Lehmann's bounds on two ¹Σg⁺ levels of two electrons on charges 1/2, 3/2 and 1/2 (line, R = 1.5 bohr)

Two electrons move in the continuum around fixed point charges: X(1), X(2) and X(3) lie on a line in that order, with spacing R, where R = 1.5. In atomic units Ĥ = h₁ + h₂ + 1/r₁₂, with h = −∇²/2 − (1/2)/r_X(1) − (3/2)/r_X(2) − (1/2)/r_X(3). Energies omit the Coulomb energy among the centres, 2·(3/4)/1.5 + (1/4)/3 ≈ 1.083. The point group is D∞h, of whose rotations about the z axis only multiples of 45° are used to sort the states. In the sector ¹Σg⁺ (totally symmetric), the levels are E₀ ≤ E₁ ≤ …, with each multiplet counted once. Enclose the lowest few together.

Energy bounds are rounded outwards (lower ones and ρ down, upper ones up), and certified gaps are rounded up. The height above E₀ and its percentage come from the printed bounds.

The states of h below −0.159 are counted by the eigenvalues above 1 of its Birman–Schwinger kernel. Expanding that in 1518 Sturmians, with a bound on the rest, shows that eigenvalue number 31 is at most 0.913, so there are only 30: 6×σg + 4×σu + 4×πu + 2×πg + 2×δg + δu + φu. Gaussian orbitals |i⟩ approximate those, and 3×σu + 3×σg + 2×πu + πg + δg more, marked °, allow for correlation. Bounds on their residuals prove h ≥ Σ eᵢ|i⟩⟨i| − 0.159(1 − P), where P projects on all 44. These are the main ones used below, with their radius about the centre of charge, their mean inverse distance from each kind of centre (which shows where they sit) and their e:

orbital | √⟨r²⟩ | ⟨1/r_X(1)⟩ | ⟨1/r_X(2)⟩ | e
1σg | 1.09 | 0.67 | 1.54 | −1.7801
2σg | 3.18 | 0.41 | 0.55 | −0.6241
3σg | 4.1 | 0.35 | 0.31 | −0.3810
4σg | 6.6 | 0.20 | 0.25 | −0.2977
5σg | 8.5 | 0.18 | 0.17 | −0.2087
6σg | 11 | 0.12 | 0.14 | −0.1739
7σg° | 6.0 | 0.52 | 0.38 | −0.0605

Without repulsion a configuration has its bare energy, the sum of its e. A state with an electron outside P is only known to lie above −1.7801 − 0.159 = −1.9391, a ceiling on every bound from these orbitals. Bazley's projection restores part of the repulsion: by Cauchy–Schwarz, 1/r₁₂ is at least the operator that is (Q r₁₂ Q)⁻¹ on a set Q of configurations and 0 elsewhere, so that replacement lowers every level.

Alone in Q, a configuration is lifted by 1/⟨r₁₂⟩, which is less than its true ⟨1/r₁₂⟩, while the others stay at their bare energies. The lowest few are:

sector | configuration | bare | ⟨r₁₂⟩ | bare + 1/⟨r₁₂⟩ | ⟨1/r₁₂⟩
¹Σg⁺ | (1σg)² | −1.7801 − 1.7801 = −3.5602 | 1.392 | −2.84 | 0.971
¹Σg⁺ | 1σg 2σg | −1.7801 − 0.6241 = −2.4042 | 3.066 | −2.08 | 0.490
¹Σg⁺ | 1σg 3σg | −1.7801 − 0.3810 = −2.1611 | 3.945 | −1.91 | 0.313
¹Σg⁺ | 1σg 4σg | −1.7801 − 0.2977 = −2.0778 | 6.285 | −1.92 | 0.230
¹Σg⁺ | 1σg 5σg | −1.7801 − 0.2087 = −1.9888 | 7.982 | −1.86 | 0.168
¹Σg⁺ | 1σg 6σg | −1.7801 − 0.1739 = −1.9540 | 10.74 | −1.86 | 0.135
¹Σg⁺ | 1σg 7σg° | −1.7801 − 0.0605 = −1.8406 | 4.848 | −1.63 | 0.369

That projection supplies a ρ ≤ Eₙ. Take the lowest n Ritz functions ψ of K correlated Gaussians, with upper bounds λ and residuals r = (Ĥ − λ)ψ. If their matrix of (Ĥ − x)(Ĥ − ρ) has k negative eigenvalues, then at least k levels lie between x and ρ, so Eₙ₋ₖ > x. That is Lehmann's bound. Even with half its kinetic energy, h is certified to stay above −3. So with T the electrons' kinetic energy and any s > 0, Ĥ + c ≥ (T + s)/2 for c = 6 + s/2. Dividing the product by Ĥ + c gives a weighted bound, in which (ρ + c)μ takes the place of ‖r‖² when x is near λ, for a certified μ ≥ 2⟨r|(T + s)⁻¹|r⟩. For comparison, "one by one" estimates the gap from applying that to single functions from the top down, each taking as its ρ the better of the result for the level above and Bazley's bound on it.

¹Σg⁺ has 9·10/2 (σg⊗σg) + 7·8/2 (σu⊗σu) + 6·7/2 (πu⊗πu) + 3·4/2 (πg⊗πg) + 3·4/2 (δg⊗δg) + 1·2/2 (δu⊗δu) + 1·2/2 (φu⊗φu) = 108 configurations. With Q made from the lowest orbitals:

orbitals | size of Q | E₀ ≥ | E₁ ≥ | E₂ ≥
1 | 1 | −2.8418 | −2.4042 | −2.1611
2 | 2 | −2.8369 | −2.4042 | −2.1611
4 | 3 | −2.8330 | −2.4042 | −2.1611
5 | 5 | −2.8149 | −2.1611 | −2.0778
8 | 9 | −2.8146 | −2.0778 | −2.0425
13 | 14 | −2.8120 | −2.0778 | −2.0420
18 | 29 | −2.8080 | −2.0463 | −1.9540
30 | 49 | −2.8054 | −2.0454 | ceiling
37 | 77 | −2.7876 | −2.0399 | ceiling
44 | 108 | −2.7492 | −2.0282 | ceiling

Take n = 2, ρ = −1.94, s = 2 and c = 7. In brackets is each Ritz value's gap to its weighted lower bound, with both rounded outwards:

K | λ₀ | λ₁ | seconds
8 | −2.704 (0.771) | −2.006 (0.875) | 0.6
16 | −2.716 (0.043) | −2.0185 (0.2704) | 1.3
32 | −2.7186 (0.0075) | −2.0211 (0.0482) | 2.7
64 | −2.71903 (0.00071) | −2.0215 (0.0068) | 7.8
128 | −2.719070 (0.000062) | −2.02155 (0.00062) | 23
256 | −2.7190738 (0.0000068) | −2.021554 (0.000068) | 84

At K = 256, the certified gaps compare with the estimates from the matrix's diagonal alone:

level | ‖r‖²/(ρ − λ) | unweighted gap | μ(ρ + c)/(ρ − λ) | weighted gap | one by one
E₀ | 0.0220/0.7790738 ≈ 0.028 | 0.029 | 1.02×10⁻⁶·5.06/0.7790738 ≈ 6.6×10⁻⁶ | 0.0000068 | 7.3×10⁻⁶
E₁ | 0.0273/0.081554 ≈ 0.33 | 0.34 | 1.08×10⁻⁶·5.06/0.081554 ≈ 6.7×10⁻⁵ | 0.000068 | 6.7×10⁻⁵

level | leading configurations (uncertified) | best enclosure | height above E₀
E₀ | (1σg)² 91%, 1σg 2σg 6% | [−2.7190806, −2.7190738] | —
E₁ | 1σg 2σg 60%, 1σg 4σg 32% | [−2.021622, −2.021554] | [0.6974518, 0.6975266] (±0.0054%)